Consistent marginals for a spin-½ chain with XYY, YYX and Z terms

Each site n ∈ ℤ has a spin ½, with Pauli matrices Xₙ, Yₙ, Zₙ, and

H = Σₙ [XₙYₙ₊₁Yₙ₊₂ + YₙYₙ₊₁Xₙ₊₂ + 0.5 Zₙ].

Bound the ground-state energy per site, e, by requiring a cluster's density matrix to look translation invariant.

Gaps and percentages come from the printed, rounded numbers.

On sites 1…4, sharing each term equally among its copies gives

K = (1/2) (X₁Y₂Y₃ + X₂Y₃Y₄ + Y₁Y₂X₃ + Y₂Y₃X₄) + (1/8) (Z₁ + Z₂ + Z₃ + Z₄),

whose translates add up to H. The lowest of the 16 levels of K is −(1 + √137)/8 ≈ −1.5881. So e ≥ −1.589 (bounds are verified and rounded outwards). Averaged over translations, the true state has the same reduced density matrix (marginal) on sites 1, 2, 3 and on 2, 3, 4, and minimizing ⟨K⟩ under that condition raises the bound to −1.461. To see what matters, each row below requires one more operator to have the same mean on all its copies in the cluster. Each was picked for its gain and simplicity, from up to 13 tried at that step.

operator | copies' means in the previous optimal density matrix | e ≥ | part of the full gain so far
Zₙ | −0.63, −0.26, −0.26, −0.63 | −1.5 | 70%
ZₙZₙ₊₁ | 0.56, 1.00, 0.56 | −1.461 | 100%

The multipliers of these conditions add terms that cancel between translates. Rounded, they give the certificate

K′ = 0.5 X₁Y₂Y₃ + 0.5 X₂Y₃Y₄ + 0.5 Y₁Y₂X₃ + 0.5 Y₂Y₃X₄ + 0.25 Z₂ + 0.25 Z₃ − 0.05 Z₁Z₂ + 0.1 Z₂Z₃ − 0.05 Z₃Z₄.

The lowest of the 16 levels of K′ is (1 − √921)/20 ≈ −1.4674. So e ≥ −1.468. The last row's −1.461 uses the multipliers before rounding, in a separate certificate.

On sites 1…5, equal shares give −1.394, and equal marginals on 1…4 and on 2…5 give −1.259.

operator | copies' means in the previous optimal density matrix | e ≥ | part of the full gain so far
Zₙ | −0.75, −0.50, −0.25, −0.50, −0.75 | −1.259 | 100%

Rounded, the multipliers of these conditions give

K″ = (1/3) X₁Y₂Y₃ + (1/3) X₂Y₃Y₄ + (1/3) X₃Y₄Y₅ + (1/3) Y₁Y₂X₃ + (1/3) Y₂Y₃X₄ + (1/3) Y₃Y₄X₅ + 0.5 Z₃.

The lowest of the 32 levels of K″ is −√57/6 ≈ −1.2583. So e ≥ −1.259.

Matrix-product states of bond dimension χ give e ≤ −1.054 (χ = 2), −1.156 (χ = 4) and −1.166 (χ = 8 to 32). The best product state found has −0.825, so the correlation energy is about 0.341. The table's three lower bounds impose no condition, equal means for the terms of H, and equal marginals. The gap from the third to −1.166 is given relative to the correlation energy.

cluster | states | no condition | terms of H | marginals | gap | time
1, 2, 3 | 8 | −2.062 | −2.062 | −2.062 | 263% | 0.01 s
1…4 | 16 | −1.589 | −1.5 | −1.461 | 87% | 0.3 s
1…5 | 32 | −1.394 | −1.259 | −1.259 | 27% | 0.03 s
1…6 | 64 | −1.358 | −1.259 | −1.259 | 27% | 0.1 s
1…7 | 128 | −1.325 | −1.223 | −1.190 | 7.0% | 3 s

Hence −1.190 ≤ e ≤ −1.166. The lower bound comes from the marginals on sites 1…7, by a separate certificate that is not printed. On sites 1…7, operators outside H close 58% of the gap left at −1.223.

uncertified mean | optimum on 4 spins | on 7 | trial state
XₙYₙ₊₁Yₙ₊₂ | −0.682 | −0.490 | −0.452
YₙYₙ₊₁Xₙ₊₂ | −0.682 | −0.490 | −0.452
Zₙ | −0.194 | −0.419 | −0.526
ZₙZₙ₊₁ | 0.103 | 0.579 | 0.717

The optimum has entropy 1.93 bits on sites 1…4 but 2.12 on 1, 2, 3, a drop that no translation-invariant state can have. On 1…7 the drop is 0.48 bits.

With coefficient g on O = Zₙ, equal marginals within sites 1…6 and freshly optimized trial states with χ ≤ 16 give:

g | e ≥ | e ≤ | product state | gap | ⟨O⟩ at the optimum | in the trial state
0.25 | −1.182 | −1.054 | −0.783 | 47% | −0.212 | −0.360
0.5 | −1.259 | −1.166 | −0.825 | 27% | −0.397 | −0.526
0.75 | −1.377 | −1.313 | −0.895 | 15% | −0.545 | −0.638
1 | −1.528 | −1.483 | −1.000 | 9.3% | −0.655 | −0.719
1.5 | −1.893 | −1.870 | −1.500 | 6.2% | −0.792 | −0.821